Order of two Bloch levels at L in a face-centred cubic lattice with space group Fm3̄m

A particle in the infinite continuum has H = −∇² + V, with

V = −0.8 C₁ + C₂
C₁ = cos(2x + 2y) + cos(2x − 2y) + cyclic
C₂ = cos 3x cos y cos z + cyclic

Lengths are in units of a/2π and energies of (2πħ/a)²/2m, for a cube of side a. Reciprocal vectors G = (h, j, l) have integer entries that are all even or all odd, and |G|² = h² + j² + l².

At Bloch vector k = (1/2, 1/2, 1/2), sector A is even under (x, y, z) → (z, y, x), and odd under (−x, −z, −y). Sector B is even under (z, y, x) and (−x, −z, −y). Bound their lowest levels, E_A and E_B, and Δ = E_B − E_A. “+ cyclic” adds the two images, under x → y → z → x, of all the terms before it in its sum.

Bounds are rounded outwards (lower ones down, upper ones up), and each term in a sum's upper bound is rounded up. Percentages, and bounds on Δ for this V, come from the printed numbers.

Term by term, V ≥ v = −(0.8×6 + 1×3) = −7.8.

Sector A has symmetrized waves of kinetic energy 0.75, 2.75, 4.75, …, of which nine are needed.

function | kinetic energy t | mean square
f₁ = sin(x/2 + y/2 + z/2) | 0.75 | 1/2
f₂ = sin(3x/2 + 3y/2 − z/2) + cyclic | 4.75 | 3/2
f₃ = sin(5x/2 + y/2 + z/2) + cyclic | 6.75 | 3/2
f₄ = sin(5x/2 − 3y/2 + z/2) + sin(5x/2 + y/2 − 3z/2) + cyclic | 8.75 | 3
f₅ = sin(5x/2 − 3y/2 − 3z/2) + cyclic | 10.75 | 3/2
f₆ = sin(7x/2 − y/2 − z/2) + cyclic | 12.75 | 3/2
f₇ = sin(5x/2 + 5y/2 + z/2) + cyclic | 12.75 | 3/2
f₈ = sin(7x/2 + 3y/2 − z/2) + sin(7x/2 − y/2 + 3z/2) + cyclic | 14.75 | 3
f₉ = sin(7x/2 + 3y/2 + 3z/2) + cyclic | 16.75 | 3/2

C₁f₁ = −(1/2) f₂ + (1/2) f₄ + (1/2) f₇
C₂f₁ = −(1/8) f₃ − (1/8) f₄ − (1/8) f₅ + (1/8) f₆ + (1/8) f₈ + (1/8) f₉
Vf₁ = 0.4 f₂ − 0.125 f₃ − 0.525 f₄ − 0.125 f₅ + 0.125 f₆ − 0.4 f₇ + 0.125 f₈ + 0.125 f₉

So f₁ has energy θ = 0.75, and squared couplings (after normalization) w₂ = 0.4²×3 = 0.48, w₃ = 0.125²×3 = 0.046875, w₄ = 0.525²×6 = 1.65375, w₅ = 0.125²×3 = 0.046875, w₆ = 0.125²×3 = 0.046875, w₇ = 0.4²×3 = 0.48, w₈ = 0.125²×6 = 0.09375 and w₉ = 0.125²×3 = 0.046875. W = V − v is nonnegative with mean 7.8 in f₁, so Cauchy–Schwarz gives W ≥ |Wf₁⟩⟨Wf₁|/⟨f₁, Wf₁⟩ (Aronszajn). This rank-one term lifts the lowest level of −∇² + v from −7.05 to at least E, for any E between that and the next level, −5.05, at which Σ w/(t + v − E) ≤ 7.8²/(E + 7.05) − 7.8. At E = −5.06 the left side is 0.48/2.01 + 0.046875/4.01 + 1.65375/6.01 + 0.046875/8.01 + 0.526875/10.01 + 0.09375/12.01 + 0.046875/14.01 ≤ 0.239 + 0.012 + 0.276 + 0.006 + 0.053 + 0.008 + 0.004 = 0.598 and the right is at least 22.772, so E_A ≥ −5.06. V averages −1.05 in f₄, so f₁ + u f₄ has energy (0.75 − 6.3 u + 46.2 u²)/(1 + 6 u²), and u = 0.073 gives E_A ≤ 0.52.

Sector B starts at t = 0.75, 2.75, 4.75, …, of which nine are needed.

function | t | mean square
g₁ = cos(x/2 + y/2 + z/2) | 0.75 | 1/2
g₂ = cos(3x/2 + 3y/2 − z/2) + cyclic | 4.75 | 3/2
g₃ = cos(5x/2 + y/2 + z/2) + cyclic | 6.75 | 3/2
g₄ = cos(5x/2 − 3y/2 + z/2) + cos(5x/2 + y/2 − 3z/2) + cyclic | 8.75 | 3
g₅ = cos(5x/2 − 3y/2 − 3z/2) + cyclic | 10.75 | 3/2
g₆ = cos(7x/2 − y/2 − z/2) + cyclic | 12.75 | 3/2
g₇ = cos(5x/2 + 5y/2 + z/2) + cyclic | 12.75 | 3/2
g₈ = cos(7x/2 + 3y/2 − z/2) + cos(7x/2 − y/2 + 3z/2) + cyclic | 14.75 | 3
g₉ = cos(7x/2 + 3y/2 + 3z/2) + cyclic | 16.75 | 3/2

C₁g₁ = (1/2) g₂ + (1/2) g₄ + (1/2) g₇
C₂g₁ = (1/8) g₃ + (1/8) g₄ + (1/8) g₅ + (1/8) g₆ + (1/8) g₈ + (1/8) g₉
Vg₁ = −0.4 g₂ + 0.125 g₃ − 0.275 g₄ + 0.125 g₅ + 0.125 g₆ − 0.4 g₇ + 0.125 g₈ + 0.125 g₉

Here θ = 0.75, and w₂ = 0.4²×3 = 0.48, w₃ = 0.125²×3 = 0.046875, w₄ = 0.275²×6 = 0.45375, w₅ = 0.125²×3 = 0.046875, w₆ = 0.125²×3 = 0.046875, w₇ = 0.4²×3 = 0.48, w₈ = 0.125²×6 = 0.09375 and w₉ = 0.125²×3 = 0.046875. Now W has mean 7.8, and E = −5.06 lies between −7.05 and −5.05. The sum is 0.48/2.01 + 0.046875/4.01 + 0.45375/6.01 + 0.046875/8.01 + 0.526875/10.01 + 0.09375/12.01 + 0.046875/14.01 ≤ 0.239 + 0.012 + 0.076 + 0.006 + 0.053 + 0.008 + 0.004 = 0.398, against 7.8²/1.99 − 7.8 ≥ 22.772, so E_B ≥ −5.06. V averages −0.55 in g₂, so g₁ + u g₂ has energy (0.75 − 2.4 u + 12.6 u²)/(1 + 3 u²), and u = 0.11 gives E_B ≤ 0.62.

So far −5.58 ≤ Δ ≤ 5.68, which leaves the order open. Now let P project on a sector's n functions of least kinetic energy, listed above or not. Ritz's upper bound ignores the rest. Schur's lower bound keeps the couplings to them, but lowers V to −7.8 among them. Aronszajn's lowers W = V + 7.8 ≥ 0 to WP(PWP)⁻¹PW, and also bounds the second level, which Temple's inequality needs.

sector | n | Ritz (upper) | Schur | Aronszajn | Temple | (upper − best lower)/splitting | time
A | 1 | 0.75 | −5.06 | −5.06 | no bound | 1623% | 4 ms
A | 3 | 0.60 | −1.73 | −1.43 | no bound | 567% | 4 ms
A | 7 | 0.28 | −0.08 | −0.04 | −2.29 | 89% | 4 ms
A | 16 | 0.116 | 0.094 | 0.096 | −0.251 | 5.6% | 5 ms
A | 39 | 0.10030 | 0.10004 | 0.10005 | 0.09059 | 0.070% | 8 ms
A | 86 | 0.10007601 | 0.10007569 | 0.10007570 | 0.10005312 | 8.7×10⁻⁵% | 17 ms
B | 1 | 0.75 | −5.06 | −5.06 | no bound | 1623% | 4 ms
B | 3 | 0.62 | −1.27 | −1.17 | no bound | 500% | 4 ms
B | 7 | 0.52 | 0.37 | 0.38 | −0.07 | 39% | 5 ms
B | 16 | 0.4595 | 0.4574 | 0.4574 | 0.4309 | 0.59% | 6 ms
B | 39 | 0.457987 | 0.457974 | 0.457975 | 0.457639 | 0.0034% | 9 ms
B | 86 | 0.45797671 | 0.45797668 | 0.45797668 | 0.45797580 | 8.4×10⁻⁶% | 18 ms

Hence 0.35790067 ≤ Δ ≤ 0.35790101, and A is lower. Among all the levels at this k (uncertified), E_A is band 1 and E_B is band 2.

First-order perturbation theory gives Δ = 0, missing the splitting. Second order gives 0.75 − 0.48/4 − 0.046875/6 − 1.65375/8 − 0.046875/10 − 0.526875/12 − 0.09375/14 − 0.046875/16 ≈ 0.357 for A, which is provably too high, by about 72% of |Δ|. For B it gives 0.75 − 0.48/4 − 0.046875/6 − 0.45375/8 − 0.046875/10 − 0.526875/12 − 0.09375/14 − 0.046875/16 ≈ 0.507, which is provably too high, by about 14% of |Δ|.

With λV in place of V, the two unrounded second-order sums predict Δ ≈ 0.15 λ².

λ | predicted | certified Δ
−1 | 0.150 | [0.0768, 0.0769]
0.25 | 0.00938 | [0.0113, 0.0114]
0.5 | 0.0375 | [0.0556, 0.0557]
1 | 0.150 | [0.357, 0.358]
2 | 0.600 | [2.21, 2.22]
4 | 2.40 | [6.67, 6.68]